An entropy bound for a polygonal well

A particle in the plane has H = −∇² + N (ħ²/2m = 1), where N = max[|−3x − 3y|, |3x − 2y|]. Enclose its lowest energy E₀.

Bounds are rounded outwards (lower ones down, upper ones up). Percentage gaps come from the rounded numbers as printed.

Cut the polygon N ≤ 1 into triangles from the origin, which come in opposite pairs. Half of the polygon's sides are
  −3x − 3y = 1 from (−1/3, 0) to (1/15, −2/5): area 1/15, |∇N|² = 18
  3x − 2y = 1 from (1/15, −2/5) to (1/3, 0): area 1/15, |∇N|² = 13
So its area is A = 2(1/15 + 1/15) = 4/15, and |∇N|² has the mean μ = 2(6/5 + 13/15)/(4/15) = 31/2.

The logarithmic Sobolev inequality and Gibbs's principle give βE₀ ≥ 2 + ln(πβ/Z) for every β > 0, where Z = ∫exp(−βN) = 2A/β². The best β makes the right side 3. The logarithmic Sobolev bound is E₀ ≥ 3(π/(2eA))^(1/3) = 3(15π/(8e))^(1/3) > 3.88.

The state exp(−aN²/2) has the energy μa + √(π/(4a)). The best width of the trial state gives E₀ ≤ 3(πμ/16)^(1/3) = 3(31π/32)^(1/3) < 4.35.

So 3.88 ≤ E₀ ≤ 4.35, a gap of 11% of the upper bound. A grid gives about 4.01 (uncertified).